⁷³Br in the p3/2–f5/2–p1/2 shell model with a Gaussian force, spin 5/2

⁷³Br is modelled as seven protons and ten neutrons outside an inert ⁵⁶Ni core, in the finite basis of the orbits 1p3/2, 0f5/2 and 1p1/2 at ε = 0, 0.8 and 1.1 MeV. They interact only through the force v exp(−r₁₂²/(0.8 b)²), for oscillator orbitals of length b, with v = −48, −32, −8 and 20 MeV in triplet-even, singlet-even, triplet-odd and singlet-odd states. Bound E, the lowest of the 1,219 levels with spin I = 5/2.

Bounds are rounded outwards (lower ones down, upper ones up). Gaps come from the printed numbers, and each set of other percentages is rounded to sum to 100%, counting any unlisted rest.

Diagonal elements of the interaction V, in MeV:
p3/2–p3/2, J = 0…3: −1.30, −0.96, −0.47, −1.66
p3/2–f5/2, J = 1…4: −2.04, −0.92, −0.59, −0.82 (T = 0) and −0.20, −0.24, −0.12, −0.58 (T = 1)
p3/2–p1/2, J = 1, 2: −1.90, −1.66 (T = 0) and −0.15, −0.79 (T = 1)
f5/2–f5/2, J = 0…5: −1.33, −0.84, −0.48, −0.67, −0.23, −1.60
f5/2–p1/2, J = 2, 3: −0.42, −1.31 (T = 0) and −0.53, −0.14 (T = 1)
p1/2–p1/2, J = 0, 1: −0.73, −1.25
Between J = 0 pairs in p3/2, f5/2, p1/2, V ≈ [−1.30, −0.46, −0.82; −0.46, −1.33, −0.36; −0.82, −0.36, −0.73].

Average over all determinants of protons (p3/2)⁴ (f5/2)³, neutrons (p3/2)⁴ (f5/2)⁶. Pair counts times means of the unrounded V, isospin 0 then 1, are 10·(−1.4502) + 18·(−0.6062) for p3/2–p3/2, 18·(−0.9236) + 54·(−0.3283) for p3/2–f5/2 and 10.5·(−1.1795) + 25.5·(−0.3892) for f5/2–f5/2. With Σε = 7.2, this centroid, taken without regard to spin, is −74.88.

H is the sum over 136 pairs of V + (ε₁ + ε₂)/16, whose lowest eigenvalues, with their (J, T), are at least −2.924 (1, 0), −2.590 (1, 0), −2.186 (0, 1), −1.885 (3, 0) and −1.868 (2, 0). So E ≥ 136·(−2.924) ≥ −397.67. By Sasaki's bound one pair state holds at most (17 − 1)/2 = 8 pairs, so filling the multiplets gives E ≥ 24·(−2.924) + 24·(−2.590) + 24·(−2.186) + 56·(−1.885) + 8·(−1.868) ≥ −305.31.

Minimizing ⟨H⟩ over two-body density matrices that obey necessary conditions gives a lower bound. Coupled to good angular momentum, the matrix has 63 entries, with ⟨I²⟩ = 35/4 (which fixes the spin only on average) and ⟨T²⟩ ≥ 15/4. D, Q and G require ⟨O†O⟩ ≥ 0 for O = aa, a†a† and a†a, and T1 and T2 require ⟨O†O + OO†⟩ ≥ 0 for a†a†a† and a†a†a, in blocks labelled by the rank and isospin of O. Where a row's optimum clearly violates a block not yet imposed, one is named. The last row gives up isospin averaging, to fix exactly Z = 7 valence protons.
conditions | blocks, largest size | E ≥ | gap | violated eigenvalue | time
D | 10, 5 | −256.82 | 1536% | G(1, 0): −19 | 30 ms
DQ | 20, 5 | −102.04 | 144% | G(1, 0): −2.1 | 50 ms
DG | 22, 8 | −90.45 | 40% | Q(2, 0): −0.23 | 70 ms
DQG | 32, 8 | −88.56 | 23% | T2(7/2, 1/2): −0.14 | 80 ms
+T1 | 45, 22 | −88.38 | 21% | T2(3/2, 1/2): −0.11 | 0.2 s
+T2 | 60, 66 | −87.09 | 9.8% | – | 1 s
+sharp Z | 64, 130 | −86.46 | 4.1% | – | 13 s
From above, diagonalization (4,882 states, 1 s) gives −86.00. So −86.46 ≤ E ≤ −86.00 MeV, with the lower bound from the +sharp Z row, whose own certificate isn't printed. Gaps to that upper bound are shares of 11.12 MeV, the trial state's gain below the centroid.

In the trial state, the DQG certificate's squares make up its gap of 2.56 MeV (G 67%, Q 33%). Of its 12 G blocks, these matter most. Listed, from unrounded values, are the lowest eigenvalue at the DQ optimum, the MeV lost if the block is dropped, its squares' value in the trial state, and the main transitions in its leading square.
block | eigenvalue | loss | value | transitions
(3, 0) | −0.98 | 1.6 | 0.29 | 62% f5/2→f5/2, 33% f5/2→p1/2
(1, 1) | −0.64 | 0.83 | 1.01 | 23% f5/2→f5/2, 22% p3/2→p3/2, 18% f5/2→p3/2
(1, 0) | −2.14 | 0.27 | 0.08 | 62% p3/2→p3/2, 34% f5/2→p3/2
(2, 0) | −1.35 | 0.23 | 0.15 | 56% f5/2→p3/2, 32% f5/2→p1/2, 8% p1/2→f5/2
(2, 1) | −0.25 | 0.083 | 0.07 | 39% f5/2→p1/2, 35% p1/2→p3/2, 12% f5/2→p3/2
(5, 0) | −0.39 | 0.022 | 0.12 | 100% f5/2→f5/2

The orbits' occupations (uncertified), and the number of pairs in the fullest J = 0 isotriplet:
optimum | p3/2 | f5/2 | p1/2 | pairs
DQ | 6.42 | 8.30 | 2.29 | 14.77
DQG | 7.64 | 5.70 | 3.66 | 3.23
+T1 | 7.49 | 5.87 | 3.64 | 3.21
+T2 | 7.84 | 5.37 | 3.80 | 3.00
diagonalization | 7.93 | 5.18 | 3.88 | 2.98

With ⟨H⟩ ≤ −86 added, the last rung proves that the lowest state has, on average, 7.48 to 8.00 nucleons in p3/2, 5.02 to 5.94 in f5/2 and 3.34 to 4.00 in p1/2. So f5/2 holds at least 3.06 fewer than the 9 of simple filling.